BC¹⁰⁺ at a bond length of 2.5, 4pσ state: a lower bound for an excited state, by cutting at its nodes

An electron moves around two fixed nuclei on the z axis: A, of charge 6, at z = −1.25, and B, of charge 5, at z = 1.25. Its distances are a from A and b from B. In atomic units, without the constant Coulomb energy between A and B,
  H = −∇²/2 + V, with V = −6/a − 5/b.
Use the prolate spheroidal coordinates λ = 2(a + b)/5 and μ = 2(a − b)/5, and let p = λ² − μ², so that λ ≥ 1, −1 ≤ μ ≤ 1 and V = 4μ/(5p) − 44λ/(5p). The eigenfunctions with angular momentum 0 about the axis can be taken to be a function of λ times a function of μ. E is the energy of the one with two nodes in λ and one node in μ, named here by its united-atom limit. Numerically, E ≈ −2.86303 (computed). The task is to prove E ≥ −2.87 without a basis set.

On functions of λ and μ, 3.125p(H + 2.87) acts as the sum of
  L = −(λ² − 1)∂²/∂λ² − 2λ∂/∂λ + 8.96875λ² − 27.5λ and
  M = −(1 − μ²)∂²/∂μ² + 2μ∂/∂μ + 2.5μ − 8.96875μ².
Let F be L's eigenvalue with two nodes, and G be M's with one node. If −2.87 is replaced by a higher energy, F + G falls, because p > 0, and it vanishes at E. So the claim is that F + G ≥ 0. Numerically F ≈ 2.2725 and G ≈ −2.2014, so the two lower bounds can afford to lose 0.0711 between them.

To bound an eigenvalue with n nodes, cut the range at any n points. Vanishing there is n conditions, so by the min–max principle the eigenvalue is at least the lowest of the pieces' own lowest eigenvalues, for functions that vanish at the cuts. Nothing is lost if the cuts are at the true nodes. By Barta's inequality, a piece's lowest eigenvalue is at least the infimum of w = Lφ/φ, or Mφ/φ, for any smooth φ that is positive inside it. Take φ to be exp(−S) times a factor that vanishes at the cuts, with separate coefficients in S on each piece. Each round works on one variable, and first tries moving its cuts, if any are free to move. If there are none, or that wins back too little of the loss, it adds a term instead. The terms to try are drawn at random from a short list, with some constants sized from the computed mean of λ on its outermost piece. They are judged by the total over the pieces, since moving the cuts can share out a gain. Optimized values are only computed. The losses come from the printed numbers, as does the final percentage, which is rounded up.

A hydrogen-like 4p orbital with this energy has its radial nodes at r ≈ 0.577 and 1.51. At that distance from the axis in the midplane, λ = √(1 + 0.64r²), so first cut at λ = 1.1 and 1.6. With only λ in S, some piece has no bound (computed), so include ln(λ) too.
On 1 ≤ λ ≤ 1.1, with φ = (1.1 − λ) exp(−αλ − β ln(λ)),
  w = −β(λ² − 1)/λ² + 2β + (2α − 27.5)λ + 8.96875λ² − 2β(λ² − 1)/(λ(1.1 − λ)) − 2α(λ² − 1)/(1.1 − λ) + 2λ/(1.1 − λ) − (β/λ + α)²(λ² − 1).
The best choice is α ≈ 9.14 and β ≈ −4.38, for which inf w ≈ 11.0.
On 1.1 ≤ λ ≤ 1.6, with φ = (1.6 − λ)(λ − 1.1) exp(−αλ − β ln(λ)),
  w = −β(λ² − 1)/λ² + 2β + (2α − 27.5)λ + 8.96875λ² + 2β(2.7 − 2λ)(λ² − 1)/(λ(1.6 − λ)(λ − 1.1)) − (2 + 5.4λ − 6λ²)/((1.6 − λ)(λ − 1.1)) + 2α(2.7 − 2λ)(λ² − 1)/((1.6 − λ)(λ − 1.1)) − (β/λ + α)²(λ² − 1).
The best choice is α ≈ 1.567 and β ≈ 1.839, for which inf w ≈ 5.6.
On λ ≥ 1.6, with φ = (λ − 1.6) exp(−αλ − β ln(λ)),
  w = −β(λ² − 1)/λ² + 2β + (2α − 27.5)λ + 8.96875λ² + 2β(λ² − 1)/(λ(λ − 1.6)) + 2α(λ² − 1)/(λ − 1.6) − 2λ/(λ − 1.6) − (β/λ + α)²(λ² − 1).
The best choice is α ≈ 2.99 and β ≈ −2.56, for which inf w ≈ −3.8.

First cut μ at the node of the united atom's spherical harmonic, μ = 0.
On −1 ≤ μ ≤ 0, with φ = −μ exp(−αμ),
  w = 2α(1 − μ²)/μ + 2 − α²(1 − μ²) + (2.5 − 2α)μ − 8.96875μ².
The best choice is α ≈ 0.000, for which inf w ≈ −9.5.
On 0 ≤ μ ≤ 1, with φ = μ exp(−αμ),
  w = 2α(1 − μ²)/μ + 2 − α²(1 − μ²) + (2.5 − 2α)μ − 8.96875μ².
The best choice is α ≈ 0.000, for which inf w ≈ −4.5.

Round 1. The bounds lose 6.1 on F and 7.3 on G, so work on G. The lowest piece is −1 ≤ μ ≤ 0. A piece's level rises as it shrinks, so adjust the cut numerically, towards equal bounds. Rounded, the new cut is at μ = −0.5, and inf w on the pieces is −6.1 and −6.5.

Round 2. The bounds lose 6.1 on F and 4.3 on G, so work on F. The lowest piece is λ ≥ 1.6. A piece's level rises as it shrinks, so adjust the cuts numerically, towards equal bounds. Rounded, the new cuts are at λ = 1.146 and 1.803, and inf w on the pieces is 1.78, 1.72 and 1.75.

Round 3. The bounds lose 0.55 on F and 4.3 on G, so work on G. An attempt to move the cut gains little. The piece whose bound is furthest below its own computed level is −0.5 ≤ μ ≤ 1, where the best S is about 0.67μ, for which w is 1.0, 2.2, 1.4, −0.9 and −4.8 at μ = −0.4, −0.1, 0.3, 0.6 and 0.9. Try another term in S:
  term | inf w on each piece
  μ⁴ | −4.71, −3.44
  ln(1 + μ²) | −4.74, −2.67
  μ² | −4.54, −2.30
  ln(2 + μ) | −4.64, −2.18
Keep ln(2 + μ), which has the highest total, so that S = αμ + β ln(2 + μ).

Round 4. The bounds lose 0.55 on F and 2.4 on G, so work on G. The lowest piece is −1 ≤ μ ≤ −0.5. A piece's level rises as it shrinks, so adjust the cut numerically, towards equal bounds. Rounded, the new cut is at μ = −0.67, and inf w on the pieces is −2.195 and −2.259.

Round 5. The bounds lose 0.55 on F and 0.058 on G, so work on F. An attempt to move the cuts gains little. The piece whose bound is furthest below its own computed level is λ ≥ 1.803, where the best S is about 2.9947λ − 3.02 ln(λ), for which w is 4.02, 1.76, 4.33 and 10.96 at λ = 2.1, 2.5, 3.5 and 5.6. Try another term in S:
  term | inf w on each piece
  ln(1 + λ) | 1.79, 1.74, 2.79
  λ² | 1.80, 1.74, 1.75
  ln(3 + λ) | 1.80, 1.74, 2.76
  1/(3 + λ) | 1.79, 1.74, 2.70
  1/λ | 1.79, 1.74, 2.82
On the unbounded piece, λ² or λ³ would send w to −∞, so neither is ever used there, and the last entry in such a row is just the old bound.
Keep 1/λ, which has the highest total, so that S = αλ + β ln(λ) + γ/λ.

Round 6. The bounds lose 0.53 on F and 0.058 on G, so work on F. The lowest piece is 1.146 ≤ λ ≤ 1.803. A piece's level rises as it shrinks, so adjust the cuts numerically, towards equal bounds. Rounded, the new cuts are at λ = 1.1429 and 1.7847, and inf w on the pieces is 2.230, 2.222 and 2.224.

Round 7. The bounds lose 0.051 on F and 0.058 on G, so work on G. An attempt to move the cut gains little. The piece whose bound is furthest below its own computed level is −1 ≤ μ ≤ −0.67, where the best S is about −0.1076μ + 1.76 ln(2 + μ), for which w is −2.154, −2.180, −2.030, −1.721 and −1.429 at μ = −0.98, −0.91, −0.84, −0.76 and −0.7. Try another term in S:
  term | inf w on each piece
  μ³ | −2.144, −2.245
  ln(1 + μ²) | −2.134, −2.233
  μ⁴ | −2.137, −2.233
  1/(2 − μ) | −2.132, −2.237
Keep ln(1 + μ²), which has the highest total, so that S = αμ + β ln(2 + μ) + γ ln(1 + μ²).

Round 8. The bounds lose 0.051 on F and 0.032 on G, so work on F. An attempt to move the cuts gains little. The piece whose bound is furthest below its own computed level is λ ≥ 1.7847, where the best S is about 2.4809λ + 0.74 ln(λ) + 6.25/λ, for which w is 31.920, 2.508, 2.285, 2.466 and 14.335 at λ = 1.8, 2, 2.5, 3.5 and 5.6. Try another term in S:
  term | inf w on each piece
  1/(1 + λ) | set aside, as the coefficients grow too large
  ln(3 + λ) | 2.231, 2.222, 2.251
  λ² | 2.231, 2.222, 2.224
  λ³ | 2.231, 2.222, 2.224
  ln(1 + λ) | 2.231, 2.222, 2.266
Keep ln(1 + λ), which has the highest total of the rest, so that S = αλ + β ln(λ) + γ/λ + δ ln(1 + λ).

Round 9. The bounds lose 0.051 on F and 0.032 on G, so work on F. The lowest piece is 1.1429 ≤ λ ≤ 1.7847. A piece's level rises as it shrinks, so adjust the cuts numerically, towards equal bounds. Rounded, the new cuts are at λ = 1.1428 and 1.784, and inf w on the pieces is 2.2457, 2.2429 and 2.2435.

Round 10. The bounds lose 0.030 on F and 0.032 on G, so work on G. An attempt to move the cut gains little. The piece whose bound is furthest below its own computed level is −0.67 ≤ μ ≤ 1, where the best S is about −4.1627μ + 8.6 ln(2 + μ) − 0.23 ln(1 + μ²), for which w is 14.707, −1.970, −2.227, −2.207 and −2.232 at μ = −0.6, −0.2, 0.2, 0.5 and 0.9. Try another term in S:
  term | inf w on each piece
  1/(2 + μ) | −2.1316, −2.2115
  μ² | −2.1314, −2.2148
  μ³ | −2.1315, −2.2235
  1/(2 − μ) | −2.1314, −2.2305
Keep 1/(2 + μ), which has the highest total, so that S = αμ + β ln(2 + μ) + γ ln(1 + μ²) + δ/(2 + μ).

The bounds are now about 2.2429 and −2.2115, whose sum is safely positive. So it is enough to prove F ≥ 2.23 and G ≥ −2.23. On each piece, try subsets of the terms, and keep the fewest that leave room for rounding. Round their coefficients one at a time, optimizing the rest again. With these rounded coefficients, each piece's inequality is one for a polynomial on an interval, and is proved by Bernstein subdivision:
  1 ≤ λ ≤ 1.1428: φ = (1.1428 − λ) exp(−S) with S = 15.39λ + 8 ln(λ) − 40 ln(1 + λ) gives w ≥ 2.23
  1.1428 ≤ λ ≤ 1.784: φ = (1.784 − λ)(λ − 1.1428) exp(−S) with S = 3.045λ − 1.86 ln(1 + λ) gives w ≥ 2.23
  λ ≥ 1.784: φ = (λ − 1.784) exp(−S) with S = 2.994λ + 20.22 ln(λ) + 15.3/λ − 24 ln(1 + λ) gives w ≥ 2.23
  −1 ≤ μ ≤ −0.67: φ = (−0.67 − μ) exp(−S) with S = 1.6 ln(2 + μ) gives w ≥ −2.23
  −0.67 ≤ μ ≤ 1: φ = (0.67 + μ) exp(−S) with S = −5.02μ + 14 ln(2 + μ) − 0.3 ln(1 + μ²) + 8/(2 + μ) gives w ≥ −2.23
Hence F + G ≥ 0, and E ≥ −2.87, which is within 0.25% of the computed E.